A two-dimensional exciton on an ionized acceptor in a cavity of radius 1: a lower bound from the local energy, built term by term

Particles 1 and 2 move in the xy plane with masses 1 and 5 and charges −1 and 1, around a fixed particle 3 of charge −1. The distances of 1 and 2 from 3 are a and b, and from each other u. Throughout, ∇² stands for Σ∇ᵢ²/mᵢ and ∇f·∇g for Σ∇ᵢf·∇ᵢg/mᵢ, summed over the moving particles. A hard wall confines them to a ≤ 1 and b ≤ 1. E is the ground-state energy. In units with ħ = 1, in which the Coulomb energy of unit charges at unit distance is 1,
  H = −∇²/2 + V, with V = 1/a − 1/b − 1/u.
A large variational calculation gives E ≈ −7.156 (computed). The task is to prove a lower bound without a basis set.

The configurations are |a − b| ≤ u ≤ a + b, with a ≤ 1 and b ≤ 1. The cosines of the triangle's angles at 1, 2 and 3 are c₁ = (a² + u² − b²)/(2au), c₂ = (b² + u² − a²)/(2bu) and c = (a² + b² − u²)/(2ab). The lowest state is unique and has no nodes, so it is a function of a, b and u. With Δ = ∇²,
  |∇a|² = 1, |∇b|² = 1/5, |∇u|² = 6/5, ∇a·∇b = 0, ∇a·∇u = c₁, ∇b·∇u = c₂/5, Δa = 1/a, Δb = 1/(5b), Δu = 6/(5u).

The local energy of φ = exp(−S) is
  W = Hφ/φ = V + ΔS/2 − |∇S|²/2.
For any state ψ of this form, integration by parts gives ⟨ψ|H − W|ψ⟩ = ∫|∇ψ − ψ∇φ/φ|²/2 ≥ 0, so E ≥ inf W (Barta's inequality). Here S must be finite inside the region. It may have cusps, but no kink across a surface, which would add a delta function to W. W is concave in the coefficients of S, so optimizing them is a convex problem with one constraint for each configuration, and only a few constraints are active. Adding a multiple of f to S changes W at the rate Δf/2 − ∇S·∇f. It can raise the best bound by at most its coefficient times the sum of these rates, weighted by the active constraints' Lagrange multipliers. Limits are for ε → 0⁺. Where W diverges, the constraint is that its leading coefficient is not negative, and the rates are those of that coefficient. The rates use the printed coefficients. Multipliers and optimized values are only computed. The multipliers add up to 1, apart from those where W diverges, and negligible ones are left out. “Proved” means that W ≥ the bound, with its denominators cleared, was verified rigorously for all configurations by Bernstein subdivision. Proved bounds are rounded down, and the gaps and their percentages come from the bounds and E as printed.

Start with S = αa + βb + γu + δ ln(1 − a²) + η ln(1 − b²), for which
  W = (α + 2)/(2a) + (β − 10)/(10b) + (3γ − 5)/(5u) − 3γ²/5 − 2δ/(1 − a²) − 2δa²/(1 − a²)² − 2η/(5(1 − b²)) − 2ηb²/(5(1 − b²)²) − (α − 2δa/(1 − a²))²/2 − (β − 2ηb/(1 − b²))²/10 − γc₁(α − 2δa/(1 − a²)) − γc₂(β − 2ηb/(1 − b²))/5.
With η = 0, δ = −1, γ = 1.67, β = 10 and α = −0.9, E ≥ −11.4 is proved, which leaves a gap of 4.2 to the computed E.
At the optimum, the active constraints are:
  (1) a = 0.64, b = 0.54, u = 1.18 (in line on opposite sides of 3): multiplier 0.65
  (2) a = 0.27, b = 0.37, u = 0.1 (in line on the same side of 3): multiplier 0.35
  (3) a = 0.5 − ε, b = 1 − ε, u = 1 (particle 2 at the wall, 76° apart as seen from 3): ε²W → −η²/10 − η/10, multiplier 23
  (4) a = 0.5 + ε, b = ε, u = 0.5 (particle 2 at 3, in line on the same side of 3): εW → β/10 − 1, multiplier 21
  (5) a = 0.3, b = 0.3, u = ε (particles 1 and 2 together): εW → 3γ/5 − 1, multiplier 4.2
  (6) a = 1 − ε, b = 0.5 − ε, u = 1 (particle 1 at the wall, 76° apart as seen from 3): ε²W → −δ²/2 − δ/2, multiplier 1.7
Constraint (1) lies on a = b + ℓ, u = 2b + ℓ for some ℓ, where
  W = (β − 10)/(10b) − 2δ/((1 + b + ℓ)(1 − b − ℓ)) − 2δ(b + ℓ)²/((1 + b + ℓ)²(1 − b − ℓ)²) − 2η/(5(1 − b²)) − 2ηb²/(5(1 − b²)²) + (3γ − 5)/(5(2b + ℓ)) + (α + 2)/(2(b + ℓ)) − (α + γ − 2δ(b + ℓ)/((1 + b + ℓ)(1 − b − ℓ)))²/2 − (β + γ − 2ηb/(1 − b²))²/10.

Each new term comes from a scan of simple ones, with constants sized from the variational wave function. Every candidate in turn is added, with all the coefficients roughly optimized, and one is picked by how much of the gap it closes, with a penalty for a long Δf. The other candidates shown are sampled afterwards, favouring those that gain, but leaving out any that beat it or nearly tie. Pairs of the candidates shown are tried too, though some may be skipped. A pair is kept only if it looks clearly better than those tried that include the term picked and have no tiny coefficient. The search also tries dropping a term that it added earlier, or changing any constant in it. These tries are reported only when they are adopted.

Round 1. About 190 candidates are tried for a term ζf, including these:
  f = (u − a)/(3 + a + u), Δf = −1/(a(3 + a + u)) + 6/(5u(3 + a + u)) − (u − a)/(a(3 + a + u)²) − 6(u − a)/(5u(3 + a + u)²) − 2/(5(3 + a + u)²) + 2(11 + 10c₁)(u − a)/(5(3 + a + u)³).
  f = 1/(2 + a + b), Δf = −1/(a(2 + a + b)²) − 1/(5b(2 + a + b)²) + 12/(5(2 + a + b)³).
  f = u²/(a + b), Δf = 24/(5(a + b)) − u²/(a(a + b)²) − u²/(5b(a + b)²) − 4u(5c₁ + c₂)/(5(a + b)²) + 12u²/(5(a + b)³).
  f = ln(0.1 + a²), Δf = 40/(1 + 10a²)².
  f = bu/(0.5 + b + u)², Δf = 6b/(5u(0.5 + b + u)²) + u/(5b(0.5 + b + u)²) + 2c₂/(5(0.5 + b + u)²) − 4b(9 + c₂)/(5(0.5 + b + u)³) − 2u(3 + 2c₂)/(5(0.5 + b + u)³) + 6bu(7 + 2c₂)/(5(0.5 + b + u)⁴).
  f = (a² − b²)/(1 + u), Δf = 16/(5(1 + u)) − 6(a² − b²)/(5u(1 + u)²) − 4ac₁/(1 + u)² + 4bc₂/(5(1 + u)²) + 12(a² − b²)/(5(1 + u)³).
  f = ab/(a + b), Δf = (a − b)(a³ − 5b³)/(5ab(a + b)³).
With all the coefficients optimized again:
  f | rates at (1), (2), (3), (4), (5), (6) | weighted sum | best ζ | bound
  (u − a)/(3 + a + u) | −0.37, −0.58, 0, 0, 0.20, 0 | 0.40 | 11 | −10.2
  1/(2 + a + b) | 0.46, −0.19, 0, −0.016, 0, 0 | −0.10 | no gain (meaning under about 1% of what is left to gain)
  u²/(a + b) | −5.2, 2.8, 0, −0.1, 0, 0 | −4.5 | −0.75 | −9.2
  ln(0.1 + a²) | −6.61, 12.9, 0, 0, 0, 0 | 0.22 | no gain
  bu/(0.5 + b + u)² | −0.27, −0.31, 0, 0.05, 0.28, 0 | 1.9 | no gain
  (a² − b²)/(1 + u) | 0.073, 4.6, 0, 0, 0, 0 | 1.7 | 0.79 | −11.1
  ab/(a + b) | −1.3, 0.34, 0, 0.1, 0, 0 | 1.4 | 0.66 | −11.1
Keep u²/(a + b), so that S = αa + βb + γu + δ ln(1 − a²) + η ln(1 − b²) + ζu²/(a + b).
With ζ = −0.75, η = 0, δ = −0.8, γ = 1.8, β = 9.4 and α = 0.11, E ≥ −9.3 is proved, which leaves a gap of 2.1.
At the optimum, the active constraints are:
  (1) a = 0.676, b = 0.118, u = 0.754 (128° apart as seen from 3): multiplier 0.7
  (2) a = 0.286, b = 0.363, u = 0.077 (in line on the same side of 3): multiplier 0.3
  (3) a = 0.5 − ε, b = 1 − ε, u = 1 (particle 2 at the wall, 76° apart as seen from 3): ε²W → −η²/10 − η/10, multiplier 4.5
  (4) a = 1.15ε, b = 0.15ε, u = ε (both at 3, in line on the same side of 3): the coefficient of 1/ε in W, multiplier 2.2

Round 2. About 190 candidates are tried for a term κf, including these:
  f = ln(0.05 + b²), Δf = 16/(1 + 20b²)².
  f = au/(3 + a + u)², Δf = 6a/(5u(3 + a + u)²) + u/(a(3 + a + u)²) + 2c₁/(3 + a + u)² − 4a(9 + 5c₁)/(5(3 + a + u)³) − 2u(3 + 2c₁)/(3 + a + u)³ + 6au(11 + 10c₁)/(5(3 + a + u)⁴).
  f = a²/(0.2 + b + u), Δf = 4/(0.2 + b + u) − a²/(5b(0.2 + b + u)²) − 6a²/(5u(0.2 + b + u)²) − 4ac₁/(0.2 + b + u)² + 2a²(7 + 2c₂)/(5(0.2 + b + u)³).
  f = (b − u)²/(0.2 + a), Δf = 2(b − u)/(5b(0.2 + a)) − 12(b − u)/(5u(0.2 + a)) + 2(7 − 2c₂)/(5(0.2 + a)) − (b − u)²/(a(0.2 + a)²) + 4c₁(b − u)/(0.2 + a)² + 2(b − u)²/(0.2 + a)³.
  f = bu/(0.5 + b + u)².
With all the coefficients optimized again:
  f | rates at (1), (2), (3), (4) | weighted sum | best κ | bound
  ln(0.05 + b²) | −2.7, −8.2, 0, 0 | −4.4 | −0.12 | −9.10
  au/(3 + a + u)² | −0.15, 0.035, 0, 0 | −0.095 | −8.3 | −8.72
  a²/(0.2 + b + u) | −0.64, 5.5, 0, 0 | 1.2 | 0.16 | −9.11
  (b − u)²/(0.2 + a) | −2.3, −8.3, 0, 0 | −4.1 | −0.15 | −8.77
  bu/(0.5 + b + u)² | −0.50, 0.66, 0, 0 | −0.15 | −0.38 | −9.19
Keep au/(3 + a + u)², so that S = αa + βb + γu + δ ln(1 − a²) + η ln(1 − b²) + ζu²/(a + b) + κau/(3 + a + u)².
With κ = −8, ζ = −0.86, η = 0, δ = −0.95, γ = 2.2, β = 9.32 and α = −0.09, E ≥ −8.77 is proved, which leaves a gap of 1.6.
At the optimum, the active constraints are:
  (1) a = 0.586, b = 0.106, u = 0.647 (121° apart as seen from 3): multiplier 0.6
  (2) a = 0.27, b = 0.45, u = 0.18 (in line on the same side of 3): multiplier 0.25
  (3) a = 0.109, b = 0.009, u = 0.1 (in line on the same side of 3): multiplier 0.13
  (4) a = 0.917, b = 0.875, u = 0.042 (in line on the same side of 3): multiplier 0.02
  (5) a = 0.5 − ε, b = 1 − ε, u = 1 (particle 2 at the wall, 76° apart as seen from 3): ε²W → −η²/10 − η/10, multiplier 5
  (6) a = 1 − ε, b = 1 − ε − 0.003ε², u = 0.003ε² (particles 1 and 2 together, both at the wall): ε²W → −δ²/2 − η²/10 + 200γ − δ/2 − η/10 + 25κ/2 − 1000/3, multiplier 0.0042

Round 3. About 190 candidates are tried for a term νf, including these:
  f = (b − u)²/(2 + b + u)³, Δf = 2(b − u)/(5b(2 + b + u)³) − 12(b − u)/(5u(2 + b + u)³) + 2(7 − 2c₂)/(5(2 + b + u)³) − 3(b − u)²/(5b(2 + b + u)⁴) − 18(b − u)²/(5u(2 + b + u)⁴) + 12(b − u)/(2 + b + u)⁴ + 12(7 + 2c₂)(b − u)²/(5(2 + b + u)⁵).
  f = b²/(0.3 + a + u), Δf = 4/(5(0.3 + a + u)) − b²/(a(0.3 + a + u)²) − 6b²/(5u(0.3 + a + u)²) − 4bc₂/(5(0.3 + a + u)²) + 2b²(11 + 10c₁)/(5(0.3 + a + u)³).
  f = b(u − a)/(1 + a + u).
  f = ln(0.05 + b²).
  f = (a − b)²/(0.5 + a + b), Δf = 2(a − b)/(a(0.5 + a + b)) − 2(a − b)/(5b(0.5 + a + b)) + 12/(5(0.5 + a + b)) − (a − b)²/(a(0.5 + a + b)²) − (a − b)²/(5b(0.5 + a + b)²) − 16(a − b)/(5(0.5 + a + b)²) + 12(a − b)²/(5(0.5 + a + b)³).
  f = ln(0.3 + a + u), Δf = 1/(a(0.3 + a + u)) + 6/(5u(0.3 + a + u)) − (11 + 10c₁)/(5(0.3 + a + u)²).
  f = b⁴, Δf = 16b²/5.
With all the coefficients optimized again:
  f | rates at (1), (2), (3), (4), (5), (6) | weighted sum | best ν | bound
  (b − u)²/(2 + b + u)³ | −0.016, 0.047, 0.093, −0.21, 0, −22 | −0.082 | −3.7 | −8.56
  b²/(0.3 + a + u) | −0.00083, −3.4, 0.73, 4.3, 0, −120 | −1.2 | −0.49 | −8.48
  b(u − a)/(1 + a + u) | −0.031, −0.68, −0.21, 5.1, 0, 150 | 0.52 | 0.57 | −8.51
  ln(0.05 + b²) | −1.8, −7.5, 7.3, −3.2, 0, 0 | −2.1 | −0.023 | −8.71
  (a − b)²/(0.5 + a + b) | 0.62, −0.31, −0.69, 0.13, 0, 0 | 0.21 | no gain
  ln(0.3 + a + u) | −3.9, 3.8, 11, −8.3, 0, 150 | 0.50 | no gain
  b⁴ | 0.0081, −0.48, 0.00012, −2.9, 0, 0 | −0.17 | −2.5 | −8.63
Keep b²/(0.3 + a + u), so that S = αa + βb + γu + δ ln(1 − a²) + η ln(1 − b²) + ζu²/(a + b) + κau/(3 + a + u)² + νb²/(0.3 + a + u).
With ν = −0.5, κ = −6, ζ = −0.65, η = 0, δ = −0.9, γ = 1.76, β = 9.6 and α = −0.24, E ≥ −8.53 is proved, which leaves a gap of 1.4.
At the optimum, the active constraints are:
  (1) a = 0.447, b = 0.075, u = 0.491 (122° apart as seen from 3): multiplier 0.87
  (2) a = 0.038, b = 0.006, u = 0.032 (in line on the same side of 3): multiplier 0.05
  (3) a = 0.2, b = 0.25, u = 0.08 (16° apart as seen from 3): multiplier 0.04
  (4) a = 0.895, b = 0.864, u = 0.031 (in line on the same side of 3): multiplier 0.04
  (5) a = 0.5 − ε, b = 1 − ε, u = 1 (particle 2 at the wall, 76° apart as seen from 3): ε²W → −η²/10 − η/10, multiplier 0.56

Round 4. About 190 candidates are tried for a term τf, including these:
  f = (a − b)²/(0.5 + u), Δf = 2(a − b)/(a(0.5 + u)) − 2(a − b)/(5b(0.5 + u)) + 12/(5(0.5 + u)) − 6(a − b)²/(5u(0.5 + u)²) + 4(a − b)(c₂ − 5c₁)/(5(0.5 + u)²) + 12(a − b)²/(5(0.5 + u)³).
  f = ln(1/200 + b²), Δf = 160/(1 + 200b²)².
  f = abu/(1 + a + b + u)³.
  f = a², Δf = 4.
  f = u²/(0.5 + a + b)², Δf = 24/(5(0.5 + a + b)²) − 2u²/(a(0.5 + a + b)³) − 2u²/(5b(0.5 + a + b)³) − 8u(5c₁ + c₂)/(5(0.5 + a + b)³) + 36u²/(5(0.5 + a + b)⁴).
  f = abu/(0.3 + a + b + u)³.
With all the coefficients optimized again:
  f | rates at (1), (2), (3), (4), (5) | weighted sum | best τ | bound
  (a − b)²/(0.5 + u) | 1.2, 1.6, 1.0, 1.0, 0 | 1.2 | 0.45 | −8.25
  ln(1/200 + b²) | −12, 75, −15, −3.3, 0 | −7.4 | no gain
  abu/(1 + a + b + u)³ | −0.031, 0.016, 0.0053, 0.34, 0 | −0.012 | −9.1 | −8.40
  a² | 0.568, 1.93, 2.22, −15.4, 0 | 0.063 | no gain
  u²/(0.5 + a + b)² | −1.2, 7.4, 2.3, 0.36, 0 | −0.57 | −0.53 | −8.37
  abu/(0.3 + a + b + u)³ | −0.11, 0.28, −0.13, 0.74, 0 | −0.057 | −2.0 | −8.40
Keep (a − b)²/(0.5 + u), so that S = αa + βb + γu + δ ln(1 − a²) + η ln(1 − b²) + ζu²/(a + b) + κau/(3 + a + u)² + νb²/(0.3 + a + u) + τ(a − b)²/(0.5 + u).
With τ = 0.4, ν = −1, κ = −8, ζ = −0.6, η = 0, δ = −0.9, γ = 1.73, β = 9.94 and α = −0.43, E ≥ −8.3 is proved, which leaves a gap of 1.1.

So far, S = −0.43a + 9.94b + 1.73u − 0.9 ln(1 − a²) − 0.6u²/(a + b) − 8au/(3 + a + u)² − b²/(0.3 + a + u) + 0.4(a − b)²/(0.5 + u)
gives E ≥ −8.3. The gap is 27% of the first one. Optimized, all the terms give −8.25, and leaving out one that was added earlier would give:
  without u²/(a + b): −10.5
  without au/(3 + a + u)²: −8.66
  without b²/(0.3 + a + u): −8.72

The search went further. Those steps are left out, as each gained little or was not proved, but they did lead to a better bound. The best one proved is E ≥ −8.14, which leaves a gap of 0.98, and comes from
  S = −0.46a + 10.09b + 1.72u − 0.86 ln(1 − a²) − 0.001 ln(1 − b²) − 0.58u²/(a + b) − 10au/(3 + a + u)² − 1.3b²/(0.3 + a + u) + 0.5(a − b)²/(0.5 + u) + 0.2a²u.